Partition function of an Ising spin glass on a Möbius ladder of 6 rungs

Spins σ = ±1 on sites a to l have H = −ΣJσσ′ over 18 bonds.
J = 1: ab, bc, cd, ci, ef, fg, fl, gh, kl
J = −1: ag, al, bh, de, dj, ek, hi, ij, jk
Bound ln Z at kT = 2.

Bounds are rounded outwards (lower ones down, upper ones up), and the gaps between them come from the printed numbers.

As a trial state, keep only the tree ag, bh, cd, ci, de, dj, ek, fg, fl, gh, hi. Correlations multiply along it, with t = tanh(1/2) = 0.4621, so the other bonds' J⟨σσ⟩ are: ab via gh, t³; al via gf, t³; bc via hi, t³; ef via dcihg, t⁶; ij via cd, t³; jk via de, t³; kl via edcihgf, −t⁸. Gibbs–Bogoliubov adds (5t³ + t⁶ − t⁸)/T to 12 ln 2 + 11 ln cosh(1/2), so ln Z ≥ 9.889. Retuning the tree's correlations gives 10.117, with ci moving most, to 0.79.

If a random tree contains each bond with probability ρ, then H is the mean of tree models with couplings J/ρ, and convexity bounds ln Z from above. With the two trees
ag, bc, bh, cd, de, dj, ef, fg, fl, ij, jk
ab, ag, al, ci, de, ef, ek, gh, hi, ij, kl
equally likely, ln Z ≤ 12 ln 2 + 7 ln cosh(1) + 4 ln cosh(1/2) ≤ 11.835. Over all 8,112 spanning trees, ρ is the effective resistance: 15/26 on ag, bh, ci, dj, ek, fl; 49/78 on ab, al, bc, cd, de, ef, fg, gh, hi, ij, jk, kl. That gives 11.654.

Any n sites can hold Σρ ≤ n − 1, and within that limit the best ρ evens out |J|/ρ. The densest part is the whole graph, with Σ|J| = 18 for eleven tree bonds. So ln Z ≤ 12 ln 2 + 11 ln cosh(9/11) ≤ 11.650, whatever the signs.

Splitting Z by the relative signs of some spins merges them into one, which feels the sum of their fields. Each line bounds one branch's ln Z with its own best ρ, after any constant ΣJσσ′/T among the merged spins.
e = l: field −a − d + 2f; 11 ln 2 + ln cosh(1) + 8 ln cosh(13/16) + ln cosh(1/2) ≤ 10.5713
e = −l: field a − d − 2k; 11 ln 2 + ln cosh(1) + 8 ln cosh(13/16) + ln cosh(1/2) ≤ 10.5713
e = l = g: field −2a − d + 3f + h; 10 ln 2 + ln cosh(3/2) + ln cosh(1) + 6 ln cosh(5/6) + ln cosh(1/2) ≤ 10.2200
e = l = −g: field −d + f − h; 10 ln 2 + 6 ln cosh(3/4) + 3 ln cosh(1/2) ≤ 8.8415
e = −l = g: field −d + f + h − 2k; 10 ln 2 + ln cosh(1) + 6 ln cosh(5/6) + 2 ln cosh(1/2) ≤ 9.4847
e = −l = −g: field 2a − d − f − h − 2k; 10 ln 2 + 2 ln cosh(1) + 6 ln cosh(11/12) + ln cosh(1/2) ≤ 10.1502
e = l = g = b: field −a + c − d + 3f; 9 ln 2 + ln cosh(3/2) + 4 ln cosh(3/4) + 3 ln cosh(1/2) ≤ 8.4872
e = l = g = −b: field −3a − c − d + 3f + 2h; 9 ln 2 + 2 ln cosh(3/2) + ln cosh(1) + 4 ln cosh(7/8) + ln cosh(1/2) ≤ 9.8715
e = l = −g = b: field a + c − d + f − 2h; 9 ln 2 + ln cosh(1) + 4 ln cosh(7/8) + 3 ln cosh(1/2) ≤ 8.4008
e = l = −g = −b: field −a − c − d + f; 9 ln 2 + 4 ln cosh(3/4) + 4 ln cosh(1/2) ≤ 7.7519
e = −l = g = b: field a + c − d + f − 2k; 9 ln 2 + ln cosh(1) + 4 ln cosh(7/8) + 3 ln cosh(1/2) ≤ 8.4008
e = −l = g = −b: field −a − c − d + f + 2h − 2k; 9 ln 2 + 6 ln cosh(1) + 2 ln cosh(1/2) ≤ 9.0813
e = −l = −g = b: field 3a + c − d − f − 2h − 2k; 9 ln 2 + ln cosh(3/2) + 6 ln cosh(1) + ln cosh(1/2) ≤ 9.8166
e = −l = −g = −b: field a − c − d − f − 2k; 9 ln 2 + ln cosh(1) + 4 ln cosh(7/8) + 3 ln cosh(1/2) ≤ 8.4008
The table sums Z over these branches and those of further splits, giving each its own retuned tree for the lower bound. The spins are picked greedily for the upper bound, in an untimed search. Gaps are relative to ln Z − 12 ln 2, which by enumeration is 2.350.
spins merged | ln Z ≥ | ln Z ≤ | gap | time
el | 10.305 | 11.265 | 41% | 0.1 s
elg | 10.364 | 11.200 | 36% | 0.2 s
elgb | 10.508 | 11.113 | 26% | 0.3 s
elgbd | 10.592 | 10.901 | 13% | 0.4 s
elgbdi | 10.662 | 10.739 | 3.3% | 0.3 s
elgbdij | 10.667 | 10.668 | 0.043% | 0.1 s

Of six rings of 4 bonds, eflk is frustrated. Enumeration gives the levels −16 (×2), −14 (×4), −12 (×14), −10 (×56), … and ln Z = 10.668. Bethe's choice ρ = 1 gives 10.480, which the bounds already show to be too low. At other temperatures, without branching, ln Z is bounded as follows.
T | tree ≥ | exact | reweighted ≤
8 | 8.40 | 8.46 | 8.55
4 | 8.67 | 8.89 | 9.22
1 | 16.97 | 17.10 | 19.11
1/2 | 32.72 | 32.73 | 36.71